Diamagnetism and the Landau bound combined

A particle in the plane has H = Π² + V, where Π = p − A and ħ = 2m = 1. The field curl A is B = 8, and V = 4r. Enclose its lowest energy E₀ over all angular momenta.

Bounds are rounded outwards (lower ones down, upper ones up). Gaps and percentages come from the rounded numbers as printed.

As [Π₁, Π₂] = iB, Π² − B is a square. By the diamagnetic inequality also Π² ≥ div W − W² for any radial field W, with div W = W′ + W/r. Mixing them in shares θ and 1 − θ gives H ≥ U = V + θB + (1 − θ)(div W − W²).

θ = 1 has U = 4r + 8, and so E₀ ≥ 8.

θ = 0 with W = 1 has
  U = 4r + (1/r − 1) = 4r − 1 + 1/r
  r(U − 3) = 4r² − 4r + 1 = 4(r − 1/2)² ≥ 0
so E₀ ≥ 3.

θ = 9/10 with W = 2 has
  U = 4r + (9/10)·8 + (1/10)(2/r − 4) = 4r + 34/5 + 1/(5r)
  r(U − 214/25) = 4r² − 44r/25 + 1/5 = 4(r − 11/50)² + 4/625 ≥ 0
so E₀ ≥ 214/25 = 8.56.

Upper bound. Take A azimuthal, of size 4r. Radial states see the potential 16r² + 4r. The state ψ = e^(−a²r²/2) has ⟨rⁿ⁺²⟩/⟨rⁿ⟩ = (n + 2)/(2a²) and ⟨r⟩ = √π/(2a), and kinetic energy a². So ⟨H⟩ = a² + 16/a² + 2√π/a, which has a minimum near a = 2.11, and a = 11/5 gives E₀ ≤ 121/25 + 400/121 + 10√π/11 < 9.76.

So 8.56 ≤ E₀ ≤ 9.76, a gap of 15% of ⟨Π²⟩ (8.05). Numerically (uncertified) E₀ ≈ 9.724. On the same scale the lower bounds 8.00, 3.00 and 8.56 miss it by 21%, 84% and 14%, and the upper by 0.45%.